3 to 19 fermions held together by a power-law potential in two dimensions

N identical fermions move in the two-dimensional continuum at zero total momentum, with H = Σpᵢ²/2m + Σv(rᵢⱼ) over all pairs and v(r) = −1/√r. Units are ħ = m = 1. All have the same spin. Bound the bottom E of the spectrum for N = 3, 5, 10 and 19.

Bounds are rounded outwards (lower ones down, upper ones up), with each boson energy in the summary rounded up. Gaps come from the printed numbers.

Pairs. At zero total momentum H is the sum over pairs of ap² + v with a = 2/N (Hall–Post), so an even pair is above that operator's lowest even level, and an odd pair above its lowest odd one (0 if there is none). Here every pair is odd.
Stars. H is also half the sum, over each choice of a central particle, of the others moving independently around it in ap² + v with a = 1/(N − 1) (Lévy-Leblond). They must fill its levels by Pauli's rule. Let Fₙ be the sum of the lowest n states; labels such as 1p count the levels within a partial wave. A spin state with n particles then contributes [(N − n)Fₙ + nFₙ₋₁]/2.
Upper bounds come from determinants of oscillator orbitals, the lowest being exp(−r²/2s), filled in the order x, y, xx, xy, …. With Q quanta, their internal kinetic energy is (Q + (N − 1))/2s, and their potential energy is a sum of Talmi integrals Iₖ, the means of v in the densities r²ᵏ exp(−r²/2s). As v is concave in r², any tangent α + λr² lies above it, and that solvable problem bounds E from the same side (envelope theory).

N = 3. At a = 2/3 the even and odd levels are at least −0.7391 and −0.3925. So E ≥ 3 × (−0.3925) ≥ −1.178. At a = 1/2 the lowest states are at or above −0.8135 (1s) and −0.4320 (1p ×2), so E ≥ 1.5 F₂ = 1.5 × (−1.2455) ≥ −1.869. The determinant has Q = 2 and ⟨H⟩ = 2/s + 3I₁. At s = 5.21, I₀, I₁, … ≈ −0.68205, −0.51154, so ⟨H⟩ ≈ 0.3839 − 1.5346 and E ≤ −1.150. The tangent at r = 4.84 has α ≈ −0.5682 and λ ≈ 0.004851, so E ≤ 3α + 4√(6λ) ≤ −1.022.

N = 5. At a = 2/5 the even and odd levels are at least −0.8763 and −0.4654. So E ≥ 10 × (−0.4654) ≥ −4.654. At a = 1/4 the lowest states are at or above −1.0250 (1s), −0.5443 (1p ×2) and −0.4831 (2s), so E ≥ 2.5 F₄ = 2.5 × (−2.5967) ≥ −6.492. The determinant has Q = 6 and ⟨H⟩ = 5/s + (79/8)I₁ − (19/4)I₂ + (39/8)I₃. At s = 3.74, I₀, I₁, … ≈ −0.74098, −0.55574, −0.48627, −0.44575, so ⟨H⟩ ≈ 1.337 − 5.351 and E ≤ −4.014. The tangent at r = 4.64 has α ≈ −0.5803 and λ ≈ 0.005391, so E ≤ 10α + 10√(10λ) ≤ −3.481.

N = 10. At a = 1/5 the even and odd levels are at least −1.105 and −0.587. So E ≥ 45 × (−0.587) ≥ −26.42. At a = 1/9 the lowest states are at or above −1.344 (1s), −0.714 (1p ×2), −0.634 (2s), −0.518 (1d ×2), −0.485 (2p ×2) and −0.450 (3s), so E ≥ 5 F₉ = 5 × (−5.862) ≥ −29.31. The determinant has Q = 20 and ⟨H⟩ = 14.5/s + 45I₁ − 55I₂ + 85I₃ − 60I₄ + 30I₅. At s = 2.21, I₀, I₁, … ≈ −0.845139, −0.633854, −0.554623, −0.508404, −0.476629, −0.452797, so ⟨H⟩ ≈ 6.561 − 26.220 and E ≤ −19.65. The tangent at r = 4.11 has α ≈ −0.6166 and λ ≈ 0.007300, so E ≤ 45α + 29√(20λ) ≤ −16.66.

N = 19. At a = 2/19 the even and odd levels are at least −1.368 and −0.727. So E ≥ 171 × (−0.727) ≥ −124.4. At a = 1/18 the lowest states are at or above −1.693 (1s), −0.899 (1p ×2), −0.798 (2s), −0.653 (1d ×2), −0.611 (2p ×2), −0.566 (3s), −0.526 (1f ×2), −0.503 (2d ×2), −0.478 (3p ×2), −0.452 (4s) and −0.447 (1g ×2), so E ≥ 9.5 F₁₈ = 9.5 × (−11.743) ≥ −111.6. The determinant has Q = 60 and ⟨H⟩ ≈ 39/s − 114.63/s^(1/4). At s = 1.51, ⟨H⟩ ≈ 25.83 − 103.41 and E ≤ −77.5. The tangent at r = 3.96 has α ≈ −0.6281 and λ ≈ 0.008011, so E ≤ 171α + 78√(38λ) ≤ −64.3.

Summary. The first bound puts every pair in the even level. The gap is between the best lower bound and the upper one, relative to the size of the lower bound.
N | no Pauli rule | parity | stars | upper bound | gap
3 | −2.218 | −1.178 | −1.869 | −1.150 | 2.4% (parity)
5 | −8.763 | −4.654 | −6.492 | −4.014 | 14% (parity)
10 | −49.73 | −26.42 | −29.31 | −19.65 | 26% (parity)
19 | −234.0 | −124.4 | −111.6 | −77.5 | 31% (stars)
Subtracting the energy of a Gaussian state of as many bosons proves that antisymmetry costs at least −1.178 + 2.127 = 0.949 for N = 3, −4.654 + 8.408 = 3.754 for N = 5, −26.42 + 47.67 = 21.25 for N = 10 and −111.6 + 224.3 = 112.7 for N = 19.